Bounds on LiHe₂H⁶⁺ (line, R = 1.25 bohr) carried over from other molecules

Two electrons move in the continuum around fixed nuclei: He(1), Li, He(2) and H lie on a line in that order, with spacing R, where R = 1.25. In atomic units Ĥ = h₁ + h₂ + 1/r₁₂, with h = −∇²/2 − 2/r_He(1) − 3/r_Li − 2/r_He(2) − 1/r_H. Energies omit the nuclear repulsion, 2/1.25 + 2·6/1.25 + 3/2.5 + 4/2.5 + 2/3.75 ≈ 14.533. The point group is C∞v, of whose rotations about the z axis only multiples of 45° are used to sort the states. How well do certified results for other charges and sizes bound the energy E of its lowest singlet and triplet, with no new integral?

Bounds are rounded outwards (lower ones down, upper ones up), with L/κ and its weighted sum rounded down and the cost of missing charge up. Percentages come from the printed numbers.

Let another molecule have the certified lower bound L, and fit on some of these centres when enlarged κ times. Scaling gives κT − ΣZ/r + 1/r₁₂ ≥ L/κ with its charges Z, where T is the kinetic energy. From a library of solved molecules of comparable charge and size, a linear program picks some, with weights w that use no more repulsion than Ĥ has (Σw ≤ 1), and leave a share t = 1 − Σwκ ≥ 0 of T. If charges totalling z are missing once w is rounded down, they and tT are bounded like a hydrogenic atom, which costs z²/t for singlets and 5z²/(8t) for triplets. Then E is at least Σ wL/κ less that cost. Each row names a molecule, its charges and the centres that it is put on, and κ is the first two centres' distance here over that in the molecule (rounded up if irrational).

singlets of diatomics | L | κ | Z at He(1) | Z at Li | Z at He(2) | Z at H | L/κ | w
Li₂⁴⁺ (3, 3) on Li, He(2) | −11.539 | 1.25/2 = 0.625 | 0 | 3 | 3 | 0 | −18.463 | 0.129
Li₂⁴⁺ (3, 3) on He(1), He(2) | −10.670 | 2.5/3 = 5/6 | 3 | 0 | 3 | 0 | −12.804 | 0.193
Be₂⁶⁺ (4, 4) on He(1), He(2) | −18.805 | 2.5/2.5 = 1 | 4 | 0 | 4 | 0 | −18.805 | 0.104
Be₂⁶⁺ (4, 4) on Li, H | −18.805 | 2.5/2.5 = 1 | 0 | 4 | 0 | 4 | −18.805 | 0.25
B₂⁸⁺ (5, 5) on He(1), Li | −34.558 | 1.25/1 = 1.25 | 5 | 5 | 0 | 0 | −27.647 | 0.2
B₂⁸⁺ (5, 5) on Li, He(2) | −34.558 | 1.25/1 = 1.25 | 0 | 5 | 5 | 0 | −27.647 | 0.122
weighted sum |  | 23951/24000 | 1.995 | 2.997 | 1.992 | 1 | −20.4123 | 0.998

With z = 0.005 + 0.003 + 0.008 and t = 49/24000, E ≥ −20.4123 − 0.1254 = −20.5377.

singlets of up to three centres | L | κ | Z at He(1) | Z at Li | Z at He(2) | Z at H | L/κ | w
Li₂He⁶⁺ (2, 3, 3) on He(1), Li, H | −14.513 | 1.25/1 = 1.25 | 2 | 3 | 0 | 3 | −11.611 | 1/7
He₃⁴⁺ (2, 2, 2) on He(1), Li, He(2) | −7.305 | 1.25/2 = 0.625 | 2 | 2 | 2 | 0 | −11.688 | 4/35
LiHeH⁴⁺ (3, 1, 2) on Li, He(2), H | −10.603 | 1.25/1.25 = 1 | 0 | 3 | 1 | 2 | −10.603 | 2/7
Li₃⁷⁺ (3, 3, 3) on He(1), Li, He(2) | −15.872 | 1.25/1.5 = 5/6 | 3 | 3 | 3 | 0 | −19.047 | 12/35
Be₃¹⁰⁺ (4, 4, 4) on He(1), Li, He(2) | −34.876 | 1.25/0.8 = 1.5625 | 4 | 4 | 4 | 0 | −22.321 | 4/35
weighted sum |  | 1 | 2 | 3 | 2 | 1 | −15.1053 | 1

No charge is missing, so E ≥ −15.1053.

singlets of up to four centres | L | κ | Z at He(1) | Z at Li | Z at He(2) | Z at H | L/κ | w
He₃⁴⁺ (2, 2, 2) on He(1), Li, He(2) | −7.305 | 1.25/2 = 0.625 | 2 | 2 | 2 | 0 | −11.688 | 0.02
Li₃⁷⁺ (3, 3, 3) on He(1), Li, He(2) | −15.872 | 1.25/1.5 = 5/6 | 3 | 3 | 3 | 0 | −19.047 | 0.21
Be₃¹⁰⁺ (4, 4, 4) on He(1), Li, He(2) | −34.876 | 1.25/0.8 = 1.5625 | 4 | 4 | 4 | 0 | −22.321 | 0.02
LiHeH₂⁵⁺ (1, 3, 2, 1) on He(1), Li, He(2), H | −13.090 | 1.25/1.25 = 1 | 1 | 3 | 2 | 1 | −13.090 | 0.375
LiHeH₂⁵⁺ (2, 3, 1, 1) on He(1), Li, He(2), H | −12.992 | 1.25/1.25 = 1 | 2 | 3 | 1 | 1 | −12.992 | 0.25
Li₃He⁹⁺ (3, 3, 2, 3) on He(1), Li, He(2), H | −20.926 | 1.25/1 = 1.25 | 3 | 3 | 2 | 3 | −16.741 | 0.125
weighted sum |  | 1 | 2 | 3 | 2 | 1 | −14.9295 | 1

No charge is missing, so E ≥ −14.9295. From above, the library's best singlet trial function for this shape, that of LiHeH₂⁵⁺ (1, 3, 2, 1) on He(1), Li, He(2), H, with κ = 1, has T ≤ 7.023, 1/r₁₂ ≤ 1.438 and Σ1/r ≥ 1.469 at He(1), 5.046 at Li, 2.023 at He(2) and 0.892 at H, so E ≤ 7.023 + (1.438 − 2·1.469 − 3·5.046 − 2·2.023 − 0.892) ≤ −14.553.

triplets of diatomics | L | κ | Z at He(1) | Z at Li | Z at He(2) | Z at H | L/κ | w
Li₂⁴⁺ (3, 3) on Li, He(2) | −11.508 | 1.25/2 = 0.625 | 0 | 3 | 3 | 0 | −18.413 | 0.09
BeLi⁵⁺ (4, 3) on Li, He(1) | −17.246 | 1.25/1.25 = 1 | 3 | 4 | 0 | 0 | −17.246 | 0.09
Be₂⁶⁺ (4, 4) on He(1), He(2) | −18.805 | 2.5/2.5 = 1 | 4 | 0 | 4 | 0 | −18.805 | 10/29
BLi⁶⁺ (5, 3) on Li, H | −19.815 | 2.5/2.5 = 1 | 0 | 5 | 0 | 3 | −19.815 | 1/3
B₂⁸⁺ (5, 5) on He(1), Li | −34.001 | 1.25/1 = 1.25 | 5 | 5 | 0 | 0 | −27.201 | 2/29
B₂⁸⁺ (5, 5) on Li, He(2) | −34.001 | 1.25/1 = 1.25 | 0 | 5 | 5 | 0 | −27.201 | 2/29
weighted sum |  | 69379/69600 | 5783/2900 | 25981/8700 | 5783/2900 | 1 | −20.0507 | 4333/4350

With z = 17/2900 + 119/8700 + 17/2900 and t = 221/69600, E ≥ −20.0507 − 0.1271 = −20.1778.

triplets of up to three centres | L | κ | Z at He(1) | Z at Li | Z at He(2) | Z at H | L/κ | w
BeHe₂⁶⁺ (2, 4, 2) on He(1), Li, H | −16.158 | 1.25/1 = 1.25 | 2 | 4 | 0 | 2 | −12.927 | 0.25
He₃⁴⁺ (2, 2, 2) on He(1), Li, He(2) | −7.153 | 1.25/2 = 0.625 | 2 | 2 | 2 | 0 | −11.445 | 0.47
Li₃⁷⁺ (3, 3, 3) on He(1), Li, He(2) | −15.531 | 1.25/1.5 = 5/6 | 3 | 3 | 3 | 0 | −18.638 | 0.06
Be₃¹⁰⁺ (4, 4, 4) on He(1), Li, He(2) | −32.951 | 1.25/0.8 = 1.5625 | 4 | 4 | 4 | 0 | −21.089 | 0.095
Be₃¹⁰⁺ (4, 4, 4) on Li, He(2), H | −32.951 | 1.25/0.8 = 1.5625 | 0 | 4 | 4 | 4 | −21.089 | 0.125
weighted sum |  | 1 | 2 | 3 | 2 | 1 | −14.3688 | 1

No charge is missing, so E ≥ −14.3688.

triplets of up to four centres | L | κ | Z at He(1) | Z at Li | Z at He(2) | Z at H | L/κ | w
BeHe₂⁶⁺ (2, 4, 2) on He(1), Li, He(2) | −17.894 | 1.25/1 = 1.25 | 2 | 4 | 2 | 0 | −14.316 | 0.44
HeH₃³⁺ (1, 2, 1, 1) on He(1), Li, He(2), H | −5.637 | 1.25/1.5 = 5/6 | 1 | 2 | 1 | 1 | −6.765 | 0.12
He₄⁶⁺ (2, 2, 2, 2) on He(1), Li, He(2), H | −8.578 | 1.25/2 = 0.625 | 2 | 2 | 2 | 2 | −13.725 | 0.32
Li₃He⁹⁺ (3, 3, 3, 2) on He(1), Li, He(2), H | −21.552 | 1.25/1 = 1.25 | 3 | 3 | 3 | 2 | −17.242 | 0.12
weighted sum |  | 1 | 2 | 3 | 2 | 1 | −13.5719 | 1

No charge is missing, so E ≥ −13.5719. From above, the library's best triplet trial function for this shape, that of LiHeH₂⁵⁺ (1, 3, 2, 1) on He(1), Li, He(2), H, with κ = 1, has T ≤ 7.306, 1/r₁₂ ≤ 0.734 and Σ1/r ≥ 1.236 at He(1), 3.837 at Li, 2.956 at He(2) and 1.224 at H, so E ≤ 7.306 + (0.734 − 2·1.236 − 3·3.837 − 2·2.956 − 1.224) ≤ −13.079.

Solving this system directly shows the losses. In brackets is each bound's distance from the direct upper bound, relative to the ionization energy (the ion's ground energy, from a separate trial function, less this level's upper bound: −8.143 + 14.634 = 6.491 for ¹Σ⁺, −8.143 + 13.169 = 5.026 for ³Σ⁺):

spin | direct enclosure | direct, without electron repulsion | carried lower bounds | carried upper bound
singlet | [−14.635103, −14.634993] | −16.302 (26%) | −20.5377 (91%), −15.1053 (7.2%), −14.9295 (4.5%) | −14.553 (1.3%)
triplet | [−13.170571, −13.169960] | −13.940 (15%) | −20.1778 (139%), −14.3688 (24%), −13.5719 (8.0%) | −13.079 (1.8%)

The carried bounds alone put the triplet at least 0.9811 above the singlet.